The saturation field of the spin-1 Heisenberg trimerized chain

Each cell n ∈ ℤ has spins aₙ, bₙ and cₙ of length 1 (ħ = 1), and

H = H₀ − h Sᶻ_total, with H₀ = Σₙ [aₙ·bₙ + bₙ·cₙ + 0.5 cₙ·aₙ₊₁].

Bracket h_sat, the least h at which the polarized state is a ground state.

Upper bounds are rounded up.

The polarized state has ⟨H₀⟩ = 2 × 1 + 0.5 × 1 = 2.5 per cell. A magnon (one spin lowered by a step) of momentum k costs an eigenvalue of h + T, where the Hermitian matrix T has

T_aa = −1.5, T_bb = −2, T_cc = −1.5, T_ab = 1, T_ac = 0.5 e^(−ik), T_bc = 1.

With u = cos k, det(h + T) = h³ − 5h² + 6h + u − 1. This is h(h − 3)(h − 2) at k = 0 and (h − 1)(h² − 4h + 2) at k = π. Over all k, the largest root in h occurs at k = π. Below it a magnon lowers the energy, so h_sat ≥ h₁ = 2 + √2 ≈ 3.41421.

For each spin let ν = s − Sᶻ and β = S⁺/√(2s). Then, summing the quadratic form over sites, H = const + β†(h + T)β + V, with

V = Σₙ [ν(aₙ)ν(bₙ) + ν(bₙ)ν(cₙ) + 0.5 ν(cₙ)ν(aₙ₊₁) + (h − 1.5) ν(aₙ)(ν(aₙ) − 1)/2 + (h − 2) ν(bₙ)(ν(bₙ) − 1)/2 + (h − 1.5) ν(cₙ)(ν(cₙ) − 1)/2].

Every part is nonnegative at h₁, so h_sat = h₁ exactly.

For comparison, H is the sum of the translates of

K = a₂·b₂ + b₁·c₁ + (1/2) c₁·a₂ − h[aᶻ₂ + (1/2) (bᶻ₁ + bᶻ₂) + cᶻ₁],

whose polarized state lies below all its states with 1, 2, 3 and 4 magnons beyond h ≈ 3.414214, 3.216, 2.836 and 2.547 respectively (no larger number needs more than the highest of these), so h_sat ≤ 3.41422.

With coupling g on cₙ·aₙ₊₁, the cluster a₁…c₂ confirms each h₁ as h_sat to 0.00001:

g | h₁ | reached at
−0.5 | 3 | k = 0
0.25 | (7 + √33)/4 ≈ 3.1861 | k = π
0.75 | (9 + √33)/4 ≈ 3.6861 | k = π
1 | 4 | k = π
1.5 | 3 + √3 ≈ 4.7321 | k = π
2 | (7 + √17)/2 ≈ 5.5616 | k = π